Josephson-coupled rotors on a tree of six sites

Each site has an angle θᵢ of period 2π, with Lᵢ = −i∂/∂θᵢ and θᵢⱼ = θᵢ − θⱼ. Enclose the lowest eigenvalue E₀ of
  (a) H = 2L₁² + 3L₂² + L₃² + 2L₄² + 2L₅² + 3L₆² − 30 cos θ₁₂ − 16 cos θ₂₃ − 60 cos θ₃₄ − 60 cos θ₃₅ − 30 cos θ₃₆
  (b) H = 3L₁² + L₂² + L₃² + L₄² + L₅² + L₆² − 60 cos θ₁₂ − 16 cos θ₂₃ − 16 cos θ₃₄ − 16 cos θ₃₅ − 16 cos θ₃₆
  (c) H = L₁² + L₂² + L₃² + L₄² + L₅² + L₆² − 6 cos θ₁₂ − 6 cos θ₂₃ − 6 cos θ₃₄ − 30 cos θ₃₅ − 30 cos θ₃₆
  (d) H = L₁² + 3L₂² + L₃² + 2L₄² + 2L₅² + 2L₆² − 60 cos θ₁₂ − 8 cos θ₂₃ − 60 cos θ₃₄ − 60 cos θ₃₅ − 60 cos θ₃₆

Bounds are rounded outwards (lower ones down, upper ones up). Percentages come from the rounded numbers as printed.

(a) For positive ψ, the least value of Hψ/ψ is a lower bound (Barta). Take ln ψ = (3/2) cos θ₁₂ + (1/2) cos θ₂₃ + (5/2) cos θ₃₄ + (5/2) cos θ₃₅ + cos θ₃₆. With aᵢⱼ for its coefficients and sᵢ = Σⱼ aᵢⱼ, Lᵢ²ψ/ψ = Σⱼ aᵢⱼ cos θᵢⱼ − (Σⱼ aᵢⱼ sin θᵢⱼ)², and by Cauchy–Schwarz the square is at most sᵢΣⱼ aᵢⱼ sin²θᵢⱼ. The sites have s = 3/2, 2, 13/2, 5/2, 5/2, 1. For H = Σ CᵢLᵢ² − Σ Jᵢⱼ cos θᵢⱼ, a bond with cosine c then contributes at least −aᵢⱼ(Cᵢsᵢ + Cⱼsⱼ)(1 − c²) − [Jᵢⱼ − aᵢⱼ(Cᵢ + Cⱼ)]c:
  1–2: −(27/2)(1 − c²) − (45/2)c ≥ −183/8, at c = 5/6
  2–3: −(25/4)(1 − c²) − 14c ≥ −14, at c = 1
  3–4, 3–5: −(115/4)(1 − c²) − (105/2)c ≥ −2425/46, at c = 21/23
  3–6: −(19/2)(1 − c²) − 26c ≥ −26, at c = 1
Adding the minima, E₀ ≥ −168.3098.

For an upper bound, take cos⁶(θ₁₂/2) cos⁴(θ₂₃/2) cos¹²(θ₃₄/2) cos¹²(θ₃₅/2) cos⁶(θ₃₆/2). These bonds form a tree, so their angles are independent. A power n has ⟨cos θ⟩ = n/(n + 1), and adds n²/(8n − 4) to ⟨L²⟩ at each end. So ⟨H⟩ = 5·(9/11) + 4·(4/7) + 3·(36/23) + 3·(36/23) + 4·(9/11) − 30·(6/7) − 16·(4/5) − 60·(12/13) − 60·(12/13) − 30·(6/7) ≤ −155.9571.

Hence −168.3098 ≤ E₀ ≤ −155.9571, a gap of 31% of the trial energy's height above the classical minimum (196 − 155.9571 = 40.0429).

(b) Take ln ψ = (5/2) cos θ₁₂ + cos θ₂₃ + (3/2) cos θ₃₄ + cos θ₃₅ + cos θ₃₆. The sites have s = 5/2, 7/2, 9/2, 3/2, 1, 1. The bonds give
  1–2: −(55/2)(1 − c²) − 50c ≥ −1105/22, at c = 10/11
  2–3: −8(1 − c²) − 14c ≥ −113/8, at c = 7/8
  3–4: −9(1 − c²) − 13c ≥ −493/36, at c = 13/18
  3–5, 3–6: −(11/2)(1 − c²) − 14c ≥ −14, at c = 1
Adding the minima, E₀ ≥ −106.0468.

For an upper bound, take cos¹⁰(θ₁₂/2) cos⁸(θ₂₃/2) cos⁸(θ₃₄/2) cos⁸(θ₃₅/2) cos⁸(θ₃₆/2). So ⟨H⟩ = 4·(25/19) + 2·(16/15) + 2·(16/15) + 2·(16/15) + 2·(16/15) − 60·(10/11) − 16·(8/9) − 16·(8/9) − 16·(8/9) − 16·(8/9) ≤ −97.6378.

Hence −106.0468 ≤ E₀ ≤ −97.6378, a gap of 32% of the trial energy's height above the classical minimum (124 − 97.6378 = 26.3622).

(c) Take ln ψ = cos θ₁₂ + (1/2) cos θ₂₃ + (1/2) cos θ₃₄ + 2 cos θ₃₅ + 2 cos θ₃₆. The sites have s = 1, 3/2, 5, 1/2, 2, 2. The bonds give
  1–2: −(5/2)(1 − c²) − 4c ≥ −41/10, at c = 4/5
  2–3: −(13/4)(1 − c²) − 5c ≥ −269/52, at c = 10/13
  3–4: −(11/4)(1 − c²) − 5c ≥ −221/44, at c = 10/11
  3–5, 3–6: −14(1 − c²) − 26c ≥ −365/14, at c = 13/14
Adding the minima, E₀ ≥ −66.4387.

For an upper bound, take cos⁴(θ₁₂/2) cos⁴(θ₂₃/2) cos⁴(θ₃₄/2) cos¹⁰(θ₃₅/2) cos¹⁰(θ₃₆/2). So ⟨H⟩ = 2·(4/7) + 2·(4/7) + 2·(4/7) + 2·(25/19) + 2·(25/19) − 6·(4/5) − 6·(4/5) − 6·(4/5) − 30·(10/11) − 30·(10/11) ≤ −60.2537.

Hence −66.4387 ≤ E₀ ≤ −60.2537, a gap of 35% of the trial energy's height above the classical minimum (78 − 60.2537 = 17.7463).

(d) Take ln ψ = (5/2) cos θ₁₂ + (1/2) cos θ₂₃ + 2 cos θ₃₄ + (5/2) cos θ₃₅ + (5/2) cos θ₃₆. The sites have s = 5/2, 3, 15/2, 2, 5/2, 5/2. The bonds give
  1–2: −(115/4)(1 − c²) − 50c ≥ −4645/92, at c = 20/23
  2–3: −(33/4)(1 − c²) − 6c ≥ −411/44, at c = 4/11
  3–4: −23(1 − c²) − 54c ≥ −54, at c = 1
  3–5, 3–6: −(125/4)(1 − c²) − (105/2)c ≥ −533/10, at c = 21/25
Adding the minima, E₀ ≥ −220.4301.

For an upper bound, take cos¹⁰(θ₁₂/2) cos⁴(θ₂₃/2) cos¹²(θ₃₄/2) cos¹²(θ₃₅/2) cos¹²(θ₃₆/2). So ⟨H⟩ = 4·(25/19) + 4·(4/7) + 3·(36/23) + 3·(36/23) + 3·(36/23) − 60·(10/11) − 8·(4/5) − 60·(12/13) − 60·(12/13) − 60·(12/13) ≤ −205.4634.

Hence −220.4301 ≤ E₀ ≤ −205.4634, a gap of 35% of the trial energy's height above the classical minimum (248 − 205.4634 = 42.5366).